A sum of squares for eight Majorana fermions with eight couplings

The γᵢ are Hermitian, with γᵢγⱼ + γⱼγᵢ = 2δᵢⱼ, and act on 16 states, of both fermion parities. A string is a Hermitian product such as iγ₁γ₂, and squares to 1. Enclose the lowest eigenvalue E₀ of
  (a) H = −γ₁γ₂γ₃γ₈ + γ₁γ₂γ₇γ₈ − γ₁γ₃γ₄γ₅ − γ₂γ₃γ₄γ₈ − γ₂γ₅γ₆γ₇ + γ₃γ₄γ₅γ₇ − γ₃γ₄γ₅γ₈ − γ₄γ₅γ₆γ₇
  (b) H = −2γ₁γ₂γ₃γ₈ + γ₁γ₂γ₇γ₈ + 2γ₁γ₃γ₄γ₅ + γ₂γ₃γ₄γ₈ − γ₂γ₅γ₆γ₇ + 2γ₃γ₄γ₅γ₇ − 2γ₃γ₄γ₅γ₈ + 2γ₄γ₅γ₆γ₇

Bounds are rounded outwards (lower ones down, upper ones up). Unless stated otherwise, percentages come from the rounded numbers as printed.

(a) Giving each term its own lowest eigenvalue, E₀ ≥ −8. The aim is to write the energy as a constant plus squares A†A, whose means cannot be negative. Take
  A₁ = 5 − 2γ₁γ₂γ₃γ₈ − 2γ₂γ₃γ₄γ₈ − 2γ₂γ₅γ₆γ₇ − 2γ₄γ₅γ₆γ₇
    A₁² = 41 − 20γ₁γ₂γ₃γ₈ − 20γ₂γ₃γ₄γ₈ − 20γ₂γ₅γ₆γ₇ − 20γ₄γ₅γ₆γ₇ + 8γ₁γ₂γ₃γ₄γ₅γ₆γ₇γ₈
  A₂ = 2γ₂γ₃γ₄γ₈ − γ₂γ₅ + γ₁γ₃γ₄γ₇ − γ₁γ₂γ₅γ₈ − γ₂γ₅γ₇γ₈
    A₂†A₂ = 8 − 4γ₃γ₄γ₅γ₈ + 4γ₁γ₂γ₇γ₈ − 4γ₁γ₃γ₄γ₅ + 4γ₃γ₄γ₅γ₇
Let W = A₁² + 5A₂†A₂, and compare it with the energy term by term:
operator | coefficient in W | in 20H
γ₁γ₂γ₃γ₈ | −20 | −20
γ₁γ₂γ₇γ₈ | 5·4 = 20 | 20
γ₁γ₃γ₄γ₅ | 5·(−4) = −20 | −20
γ₂γ₃γ₄γ₈ | −20 | −20
γ₂γ₅γ₆γ₇ | −20 | −20
γ₃γ₄γ₅γ₇ | 5·4 = 20 | 20
γ₃γ₄γ₅γ₈ | 5·(−4) = −20 | −20
γ₄γ₅γ₆γ₇ | −20 | −20
γ₁γ₂γ₃γ₄γ₅γ₆γ₇γ₈ | 8 | 0
1 | 41 + 5·8 = 81 | 0
So 20H = W − 81 − 8γ₁γ₂γ₃γ₄γ₅γ₆γ₇γ₈. As ⟨W⟩ ≥ 0 and no string's mean exceeds 1 in size, E₀ ≥ (−81 − 8)/20 = −4.45.

For an upper bound, start from the uniform mixture with γ₄γ₅γ₆γ₇ = γ₁γ₂γ₃γ₈ = γ₃γ₄γ₅γ₈ = 1. With c = cos θ and s = sin θ, U = exp(iθG/2) has U†PU = cP + i·sPG if P anticommutes with G. Apply U in turn for
  G = iγ₁γ₈, c₁ = 21/29, s₁ = 20/29
  G = iγ₁γ₄, c₂ = 12/13, s₂ = 5/13
  G = iγ₂γ₄, c₃ = 24/25, s₃ = −7/25
  G = iγ₃γ₇, c₄ = 24/25, s₄ = −7/25
Only products of the fixed strings have nonzero means in the starting state, so ⟨γ₁γ₂γ₃γ₈⟩ = ⟨γ₄γ₅γ₆γ₇⟩ = c₂c₃c₄ = 6912/8125, ⟨γ₁γ₂γ₇γ₈⟩ = c₂c₃s₄ = −2016/8125, ⟨γ₁γ₃γ₄γ₅⟩ = s₁c₃c₄ = 2304/3625, ⟨γ₂γ₃γ₄γ₈⟩ = s₂c₄ = 24/65, ⟨γ₂γ₅γ₆γ₇⟩ = −c₂s₃c₄ = 2016/8125, ⟨γ₃γ₄γ₅γ₇⟩ = 0, ⟨γ₃γ₄γ₅γ₈⟩ = c₁c₂c₃c₄ = 145152/235625. This gives ⟨H⟩ = −6912/8125 − 2016/8125 − 2304/3625 − 24/65 − 2016/8125 − 145152/235625 − 6912/8125 ≤ −3.8185.

Hence −4.45 ≤ E₀ ≤ −3.8185, a gap of 17% of the trial energy's depth below the spectrum's mean (at 0). Numerically (uncertified) E₀ ≈ −4.4215, so the upper bound has 95% of the slack. Of the unrounded lower bound's slack in the ground state, in shares rounded to add up, the squares in turn hold 46%, 54%, and the leftover terms 0%.

(b) Term by term, E₀ ≥ −13. Take
  A₁ = 6γ₃γ₄γ₅γ₈ − 2γ₂γ₅ + γ₁γ₂γ₄γ₅ − 4γ₃γ₆γ₇γ₈ + 2γ₂γ₃γ₄γ₆γ₇γ₈
    A₁†A₁ = 61 + 24γ₂γ₃γ₄γ₈ − 12γ₁γ₂γ₃γ₈ + 48γ₄γ₅γ₆γ₇ − 24γ₂γ₅γ₆γ₇ − 8γ₁γ₂γ₃γ₄γ₅γ₆γ₇γ₈
  A₂ = 3 + 2γ₁γ₂γ₄γ₅ + 2γ₂γ₄γ₅γ₈
    A₂² = 17 + 12γ₁γ₂γ₄γ₅ + 12γ₂γ₄γ₅γ₈
  A₃ = 10γ₂γ₃γ₄γ₈ + 3γ₁γ₄ − 4γ₂γ₅ + 2γ₁γ₃γ₄γ₇ + 4γ₁γ₂γ₅γ₈ − 4γ₂γ₅γ₇γ₈
    A₃†A₃ = 161 − 60γ₁γ₂γ₃γ₈ − 80γ₃γ₄γ₅γ₈ + 40γ₁γ₂γ₇γ₈ + 80γ₁γ₃γ₄γ₅ + 80γ₃γ₄γ₅γ₇ − 24γ₁γ₂γ₄γ₅ − 24γ₂γ₄γ₅γ₈
Let W = 5A₁†A₁ + 6A₂² + 3A₃†A₃:
operator | in W | in 120H
γ₁γ₂γ₃γ₈ | 5·(−12) + 3·(−60) = −240 | −240
γ₁γ₂γ₇γ₈ | 3·40 = 120 | 120
γ₁γ₃γ₄γ₅ | 3·80 = 240 | 240
γ₂γ₃γ₄γ₈ | 5·24 = 120 | 120
γ₂γ₅γ₆γ₇ | 5·(−24) = −120 | −120
γ₃γ₄γ₅γ₇ | 3·80 = 240 | 240
γ₃γ₄γ₅γ₈ | 3·(−80) = −240 | −240
γ₄γ₅γ₆γ₇ | 5·48 = 240 | 240
γ₁γ₂γ₃γ₄γ₅γ₆γ₇γ₈ | 5·(−8) = −40 | 0
γ₁γ₂γ₄γ₅ | 6·12 + 3·(−24) = 0 | 0
γ₂γ₄γ₅γ₈ | 6·12 + 3·(−24) = 0 | 0
1 | 5·61 + 6·17 + 3·161 = 890 | 0
So 120H = W − 890 + 40γ₁γ₂γ₃γ₄γ₅γ₆γ₇γ₈. Thus E₀ ≥ (−890 − 40)/120 = −31/4 = −7.75.

For an upper bound, start from the uniform mixture with γ₄γ₅γ₆γ₇ = −1, γ₁γ₂γ₃γ₈ = γ₃γ₄γ₅γ₈ = 1. Apply U in turn for
  G = iγ₁γ₈, c₁ = 21/29, s₁ = −20/29
  G = iγ₃γ₆, c₂ = 24/25, s₂ = −7/25
Then ⟨γ₁γ₂γ₃γ₈⟩ = c₂ = 24/25, ⟨γ₁γ₂γ₇γ₈⟩ = ⟨γ₂γ₃γ₄γ₈⟩ = ⟨γ₂γ₅γ₆γ₇⟩ = 0, ⟨γ₁γ₃γ₄γ₅⟩ = s₁c₂ = −96/145, ⟨γ₃γ₄γ₅γ₇⟩ = s₂ = −7/25, ⟨γ₃γ₄γ₅γ₈⟩ = c₁c₂ = 504/725, ⟨γ₄γ₅γ₆γ₇⟩ = −c₂ = −24/25. This gives ⟨H⟩ = −2·(24/25) + 2·(−96/145) + 2·(−7/25) − 2·(504/725) + 2·(−24/25) = −5158/725 ≤ −7.1144.

Hence −7.75 ≤ E₀ ≤ −7.1144, a gap of 8.9% of the trial energy's depth below the spectrum's mean (at 0). Numerically E₀ ≈ −7.7177, so the upper bound has 95% of the slack. The squares hold 33%, 47%, 20%, and the leftover terms 0%.